9 repelling beads joined by 8 springs into a tree

Classical beads a to i move in three dimensions. Each of the springs ab, bc, bi, cd, cg, de, df, gh has the energy r²/2, and each of the 36 pairs of beads adds 1/r³, r being their distance. Springs can cross. Enclose the lowest energy E₀.

Bounds are rounded outwards (lower ones down, upper ones up), the best c down, and energies in other dimensions up. Unless stated otherwise, gaps come from the printed bounds.

For any w > 0, 1/r³ ≥ m(w) − wr²/2 with m = (5/2)(w/3)^(3/5), and equality at w = 3/r⁵. Giving each pair a weight w leaves Σ m(w) plus a quadratic form in the positions, with the matrix Ω = L − L(w), where L is the springs' graph Laplacian and L(w) that of the weights. So Ω ⪰ 0 proves E₀ ≥ Σ m(w).

Equal weights. The degrees are 1, 3, 3, 3, 1, 1, 2, 1, 1, and det(λ − L) = λ(λ − 1)²(λ − 3)(λ² − 4λ + 1)(λ³ − 7λ² + 11λ − 3). Its lowest nonzero root, 0.26795, must cover the eigenvalue 9w of L(w), so w = 0.02977 (rounded down) and E₀ ≥ 5.65.

Paths. There are 8, 10, 10, 8 pairs at graph distances D = 1, 2, 3, 4. Try w = c/D⁵. By Cauchy–Schwarz a pair's r² is at most D times the sum of r² along a shortest path, so it loads each spring there by c/D⁴, shared equally among such paths. The loads, divided by c, are
bc cd: 1 + 4/16 + 7/81 + 6/256 = 1.3599
cg: 1 + 3/16 + 6/81 + 4/256 = 1.2772
ab bi de df: 1 + 2/16 + 2/81 + 3/256 = 1.1614
gh: 1 + 1/16 + 2/81 + 4/256 = 1.1028
Loads up to 1 keep Ω ⪰ 0, so c ≈ 0.735. The unrounded c gives m ≈ 1.07540, 0.13443, 0.03983, 0.01680 and E₀ ≥ 10.48. Testing Ω directly allows c = 0.8091, for 11.09.

Free weights. E is convex in the Gram matrix of the beads, so its minimum in 8 dimensions is easy to find, and its unrounded distances give the best w, here rounded down.
pairs | D | r | w | m | r in 3D
ab bi de df | 1 | 1.304 | 0.795 | 1.12691 | 1.30
bc cd | 1 | 1.374 | 0.612 | 0.96320 | 1.37
cg | 1 | 1.338 | 0.7 | 1.04406 | 1.34
gh | 1 | 1.274 | 0.892 | 1.20750 | 1.27
ac ce cf ci | 2 | 2.384 | 0.0389 | 0.18435 | 2.39
ai ef | 2 | 2.116 | 0.0707 | 0.26383 | 2.11
bd | 2 | 2.442 | 0.0345 | 0.17154 | 2.45
bg dg | 2 | 2.315 | 0.0451 | 0.20145 | 2.31
ch | 2 | 2.612 | 0.0246 | 0.14003 | 2.61
ad be bf di | 3 | 3.316 | 0.00748 | 0.06855 | 3.32
ag eg fg gi | 3 | 3.174 | 0.00931 | 0.07817 | 3.17
bh dh | 3 | 3.464 | 0.00601 | 0.06012 | 3.46
ae af ei fi | 4 | 4.089 | 0.00262 | 0.03653 | 3.82–4.36
ah eh fh hi | 4 | 4.193 | 0.00231 | 0.03387 | 4.19
Ω has the diagonal 0.071, 0.697, 0.896, 0.697, 0.071, 0.071, 0.281, 0.062, 0.071, and exact elimination finds only the positive pivots 0.07, 0.106, 0.157, 0.281, 0.0006, 0.0005, 0.006, 0.0002. So E₀ ≥ 11.6538. Weights of 14 digits (<0.01 s) give 11.6593, and with the best of 150 descents in 3D,
11.6593 ≤ E₀ ≤ 11.6614.

Relative to the upper bound, the gap is 52% with equal weights, 10% with paths, 4.9% with the best c and 0.018% with free weights. The relaxed optimum spans 4 dimensions (numerically), with Σx² = 17.5, 13.0, 2.24, 2.24 along its principal axes. The trial has Σx² = 17.6, 13.0, 4.45. Of the gap, from unrounded values, 0.4% is the quadratic form Ω, and the tangents lose 99.6%, led by the row of ae (98.6%). The best energies found in 1D (21.9658) and in 2D (11.7078) obey the same bound.